A particle in a convex quadrilateral

The vertices are A(0, 0), B(4, 0), C(8, 2) and D(1, 3). Bound the lowest eigenvalue λ of the continuum −∇² with hard walls.

Bounds are rounded outwards (lower ones down, upper ones up), and mean energies are rounded up. Gaps and errors come from the printed bounds.

Each side has a linear function d that vanishes on it, and a point's distance from it is d/|∇d|.

side | function | length | value at (2, 1) | length/distance
AB | d₁ = y | 4 | 1 | 4
BC | d₂ = 2y + 4 − x | 2√5 | 4 | 5/2
CD | d₃ = 22 − x − 7y | 5√2 | 13 | 50/13
DA | d₄ = 3x − y | √10 | 5 | 2

The area is S = 15, the perimeter P = 18.7055, and the last column adds up to Q = 12.3462. As 22d₁ + 3d₃ + d₄ = 66, the inradius is R ≤ 66/(22 + 15√2 + √10) ≤ 1.424. With j = 2.4048255… the first zero of J₀, the classical inequalities for convex regions give:

name | inequality | bound
Hersch | λ ≥ (π/2R)² | 1.216
Makai | λ ≥ (πP/4S)² | 0.9592
Faber–Krahn | λ ≥ πj²/S | 1.211
Pólya–Szegő | λ ≤ j²Q/2S | 2.381
Pólya | λ ≤ (πP/2S)² | 3.838

Next, |∇ψ|² = (1/2)(∂yψ)² + (1/22)(2∂xψ + 3∂yψ)² + (1/11)(3∂xψ − ∂yψ)². The longest chords in these directions are 3×(0, 1) (between D and (1, 0)), (22/23)×(2, 3) (between A and (44/23, 66/23)) and (9/5)×(3, −1) (between D and (32/5, 6/5)). On a chord t×v, the squared derivative along v costs at least π²/t², so λ ≥ π²(1/18 + 529/10648 + 25/891) ≥ 1.315.

Barta's bound is the infimum of −∇²φ/φ for a positive φ. With φ = d₁ d₃^0.9 d₄^0.6 that ratio is

4.5/d₃² + 2.4/d₄² + 12.6/(d₁d₃) + 1.2/(d₁d₄) − 4.32/(d₃d₄).

Exact Bernstein coefficients on 16 triangles show it to be at least 1.1. At (2.5, 1.4), where d = (1.4, 4.3, 9.7, 6.1), it is 1.108. This bound is below Hersch's.

Crouzeix–Raviart elements prove λ₂ ≥ 2.96, so Temple's bound is mean − variance/(2.96 − mean). The trial states are d₁d₂d₃d₄ times a polynomial. The mean energy and variance below belong to the polynomial that is best for Temple, and Rayleigh's upper bound has its own.

degree | terms | mean | variance | Temple | Rayleigh | gap/Rayleigh | time
0 | 1 | 2.212 | 4.48 | no bound | 2.212 | – | 5 ms
1 | 3 | 1.856 | 0.880 | 1.058 | 1.848 | 43% | 7 ms
2 | 6 | 1.845 | 0.8527 | 1.080 | 1.819 | 41% | 9 ms
4 | 15 | 2.035 | 0.401 | 1.601 | 1.774 | 9.8% | 10 ms
6 | 28 | 2.142 | 0.356 | 1.706 | 1.769 | 3.6% | 20 ms
8 | 45 | 2.160 | 0.343 | 1.731 | 1.7675 | 2.1% | 40 ms

Lehmann–Goerisch with 601 quintic finite-element functions gives 1.766222 ≤ λ ≤ 1.766223. Measured from the latter, Temple's error at degree 8 is about 28 times Rayleigh's. At B, with 153.4°, ψ grows as r^1.17, but these polynomials as r².